Vibrational levels v = 0 to 4 of ¹³³Cs⁹Be

The ²Σ⁺ state of ¹³³Cs⁹Be, not rotating and with electron spin ignored, is modelled in cm⁻¹ on the whole line by

H = −2.417 d²/dx² + V, V = 1520y² + 90y³ − 10y⁴ + 30y⁶, y = 1 − e⁻ˣ < 1.

Here x = 1.1(r − 3.842) for a bond length r in Å, and the reduced mass 8.4399 u gives the kinetic coefficient K = 2.417. V was fitted to B3LYP/def2-TZVPP energies from 3.39 to 4.78 Å (rms error 0.2 cm⁻¹ about its unrounded minimum) and made to keep a single well outside that range; the rounded numbers define H.

Enclose the eigenvalues E₀ < … < E₄. Could a single Morse curve have these 5 levels? All claims are about this model, not about experiment.

Bounds, including derived ones and any figure marked "at least", are rounded outwards (lower ones down, upper ones up). Unless stated otherwise, widths and differences come from the printed numbers.

A lower bound on E₄ from a trial function needs one on E₅ first. The Morse curve M = 1500(y + 0.015)² − 10 lies under V, since V − M ≈ 9.662 − 45y + 20y² + 90y³ − 10y⁴ + 30y⁶ is never negative for y ≤ 1 (Sturm's theorem). Its levels, 122.2306(v + ½) − 2.417(v + ½)² − 10, are lower bounds by the min–max principle: E₀ ≥ 50.5, E₁ ≥ 167.9, E₂ ≥ 280.4, E₃ ≥ 388.1, E₄ ≥ 491.0 and E₅ ≥ 589.1.

As trial functions take φ_v = exp(−(24.75 − v)x − 25.1e⁻ˣ) L_v^(49.5 − 2v)(50.2e⁻ˣ), with L a Laguerre polynomial. They are the eigenfunctions of a Morse curve close to 1522.7(y + 0.00598)², and their mean energies ε and variances σ² are rational. Kato's inequalities, ε − σ²/(β − ε) ≤ E_v ≤ ε + σ²/(ε − α) for E_(v−1) ≤ α < ε < β ≤ E_(v+1), pass each level's best bound so far to its neighbour. Going down, the first step is 500.3627 − 14.530/(589.1 − 500.3627) for E₄. Going up from E₀ ≤ 60.059, the first step is 176.7818 + 6.938/116.7228 for E₁.

v | ε | σ² | lower | upper
0 | 60.0583 | 3.658 | 60.026 | 60.059
1 | 176.7818 | 6.938 | 176.719 | 176.842
2 | 289.0699 | 6.033 | 289.013 | 289.124
3 | 396.9291 | 7.023 | 396.861 | 396.995
4 | 500.3627 | 14.530 | 500.198 | 500.504

Lehmann's method uses all functions at once: if (H − λ)(H − 589.1) is negative on a j-dimensional space, at least j levels lie between λ and 589.1, and as at most 5 lie below that, E_(5−j) > λ. Take exp(−(20.75 + k)x − 25.1e⁻ˣ) for k = 0, …, N − 1, which span φ₀ to φ₄ at N = 5. With Ritz values from above, the widths, in parts per million of the fundamental (116.8 cm⁻¹), are as follows. The first row is the table above, and the others are taken before rounding. Only the first row's time includes optimizing the exponents.

functions | E₀ | E₁ | E₂ | E₃ | E₄ | time
one each | 280 | 1100 | 950 | 1100 | 2600 | 600 ms
N = 5 | 1.2 | 18 | 81 | 260 | 1200 | 7 ms
N = 9 | <0.001 | <0.001 | 0.0057 | 0.040 | 18 | 10 ms
N = 13 | <0.001 | <0.001 | <0.001 | <0.001 | 0.014 | 10 ms

Combining the same 5 functions divides the width by 230 for E₀, and by 2.2 for E₄. For v = 1 and 2, ε is provably below E_v (by up to 0.0067), so the mean alone would have been a false upper bound. The best of these enclosures for ¹³³Cs⁹Be, rounded outwards, are:

v | E_v | E_v − 2E_(v−1) + E_(v−2)
0 | [60.02982, 60.02983] | –
1 | [176.78499, 176.78500] | –
2 | [289.07664, 289.07665] | [−4.46354, −4.46350]
3 | [396.91396, 396.91397] | [−4.45435, −4.45431]
4 | [500.30243, 500.30244] | [−4.44887, −4.44883]

A Morse spectrum has equal second differences, so these levels are not one. Extrapolating it from the lowest three gives 6E₂ − 8E₁ + 3E₀ for v = 4. That lies in [500.26930, 500.26947], and is too low by at least 0.032 cm⁻¹.

Gaps and ratios use the printed bounds unless stated. Intermediate decimals and uncertified values are each rounded from full precision.